The curvature of the energy in N for atoms coupled to cavities on a bow tie

The bonds ⟨ij⟩ are 1–2, 1–3, 2–3, 3–4, 3–5, 4–5. N bosonic excitations hop by −Σ t(bᵢ†bⱼ + bⱼ†bᵢ). On sites 1, 2, 4 and 5 a two-level atom holds at most one, at energy δ, and elsewhere a cavity holds any number, at energy 0. With E(N) the lowest eigenvalue, is G = E(N + 1) + E(N − 1) − 2E(N) positive?
  (a) N = 2; t = 1; δ = −8
  (b) N = 2; t = 1; δ = −3

Bounds are rounded outwards (lower ones down, upper ones up). Percentages come from the rounded numbers as printed.

(a) Take N = 1. Use the symmetric wavefunction ψ of the N positions, labelled by the sites' occupations. A hop from a site with n bosons then carries a factor n. No off-diagonal element is positive, so by Perron–Frobenius some ground state is nonnegative and has every symmetry. Up to the site permutations (1 4 2 5) and (1 2), the amplitudes (with their weights) are ψ₁ on 10000 (4), ψ₂ on 00100 (1). The weight w counts the configurations that share an amplitude, times N!/Π nᵢ!. H is symmetric for the squared norm Σ wψ², and ⟨H⟩ = Σ wψ(Hψ)/Σ wψ². On the amplitudes, H acts as
  (Hψ)₁ = −9ψ₁ − ψ₂
  (Hψ)₂ = −4ψ₁
For any positive ψ, the lowest level is a weighted average of the entry-by-entry ratios Hψ/ψ, as the overlap of ψ with that nonnegative ground state shows. So the least ratio is a lower bound (Barta), while ⟨H⟩ is an upper bound. ψ = (40, 17) gives Hψ = (−377, −160), with ratios of about −9.425, −9.41. The least gives E(1) ≥ −9.425, and ⟨H⟩ = (−60320 − 2720)/(6400 + 289) ≤ −9.4244.

Take N = 2. The amplitudes (with their weights) are ψ₁ on 11000 (4), ψ₂ on 10100 (8), ψ₃ on 10010 (8), ψ₄ on 00200 (1). Now
  (Hψ)₁ = −16ψ₁ − 2ψ₂
  (Hψ)₂ = −ψ₁ − 9ψ₂ − 2ψ₃ − ψ₄
  (Hψ)₃ = −2ψ₂ − 18ψ₃
  (Hψ)₄ = −8ψ₂
ψ = (2, 2, 8, 1) gives Hψ = (−36, −37, −148, −16), with ratios −18, −18.5, −18.5, −16. The least gives E(2) ≥ −37/2 = −18.5, and ⟨H⟩ = (−288 − 592 − 9472 − 16)/(16 + 32 + 512 + 1) = −3456/187 ≤ −18.4812.

Take N = 3. The amplitudes (with their weights) are ψ₁ on 11100 (12), ψ₂ on 11010 (24), ψ₃ on 10200 (12), ψ₄ on 10110 (24), ψ₅ on 00300 (1). Now
  (Hψ)₁ = −16ψ₁ − 2ψ₂ − 2ψ₃
  (Hψ)₂ = −ψ₁ − 25ψ₂ − 2ψ₄
  (Hψ)₃ = −2ψ₁ − 9ψ₃ − 4ψ₄ − ψ₅
  (Hψ)₄ = −2ψ₂ − 2ψ₃ − 18ψ₄
  (Hψ)₅ = −12ψ₃
ψ = (8, 35, 4, 10, 2) gives Hψ = (−206, −903, −94, −258, −48), with ratios −25.75, −25.8, −23.5, −25.8, −24. The least gives E(3) ≥ −129/5 = −25.8, and ⟨H⟩ = (−19776 − 758520 − 4512 − 61920 − 96)/(768 + 29400 + 192 + 2400 + 4) ≤ −25.7851.

Hence G ≥ −25.8 − 9.425 − 2·(−18.4812) = 1.7374 and G ≤ −25.7851 − 9.4244 − 2·(−18.5) = 1.7905, a range of 3.0% of the uncertified numerical value 1.758. So G > 0, and at any chemical potential μ strictly between −9.0562 and −7.3188, E − μN is lower at N = 2 than at 1 or 3.

(b) Take N = 1. Up to the site permutations (1 4 2 5) and (1 2), the amplitudes (with their weights) are ψ₁ on 10000 (4), ψ₂ on 00100 (1). Now
  (Hψ)₁ = −4ψ₁ − ψ₂
  (Hψ)₂ = −4ψ₁
ψ = (35, 29) gives Hψ = (−169, −140), with ratios of about −4.83, −4.83. The least gives E(1) ≥ −169/35 ≥ −4.8286, and ⟨H⟩ = (−23660 − 4060)/(4900 + 841) ≤ −4.8284.

Take N = 2. The amplitudes (with their weights) are ψ₁ on 11000 (4), ψ₂ on 10100 (8), ψ₃ on 10010 (8), ψ₄ on 00200 (1). Now
  (Hψ)₁ = −6ψ₁ − 2ψ₂
  (Hψ)₂ = −ψ₁ − 4ψ₂ − 2ψ₃ − ψ₄
  (Hψ)₃ = −2ψ₂ − 8ψ₃
  (Hψ)₄ = −8ψ₂
ψ = (6, 9, 16, 8) gives Hψ = (−54, −82, −146, −72), with ratios of about −9, −9.11, −9.125, −9. The least gives E(2) ≥ −73/8 = −9.125, and ⟨H⟩ = (−1296 − 5904 − 18688 − 576)/(144 + 648 + 2048 + 64) = −3308/363 ≤ −9.1129.

Take N = 3. The amplitudes (with their weights) are ψ₁ on 11100 (12), ψ₂ on 11010 (24), ψ₃ on 10200 (12), ψ₄ on 10110 (24), ψ₅ on 00300 (1). Now
  (Hψ)₁ = −6ψ₁ − 2ψ₂ − 2ψ₃
  (Hψ)₂ = −ψ₁ − 10ψ₂ − 2ψ₄
  (Hψ)₃ = −2ψ₁ − 4ψ₃ − 4ψ₄ − ψ₅
  (Hψ)₄ = −2ψ₂ − 2ψ₃ − 8ψ₄
  (Hψ)₅ = −12ψ₃
ψ = (17, 32, 19, 25, 19) gives Hψ = (−204, −387, −229, −302, −228), with ratios of about −12, −12.09, −12.05, −12.08, −12. The least gives E(3) ≥ −387/32 ≥ −12.0938, and ⟨H⟩ = (−41616 − 297216 − 52212 − 181200 − 4332)/(3468 + 24576 + 4332 + 15000 + 361) ≤ −12.0781.

Hence G ≥ −12.0938 − 4.8286 − 2·(−9.1129) = 1.3034 and G ≤ −12.0781 − 4.8284 − 2·(−9.125) = 1.3435, a range of 3.0% of the numerical value 1.320. So G > 0, and at any chemical potential μ strictly between −4.2843 and −2.9809, E − μN is lower at N = 2 than at 1 or 3.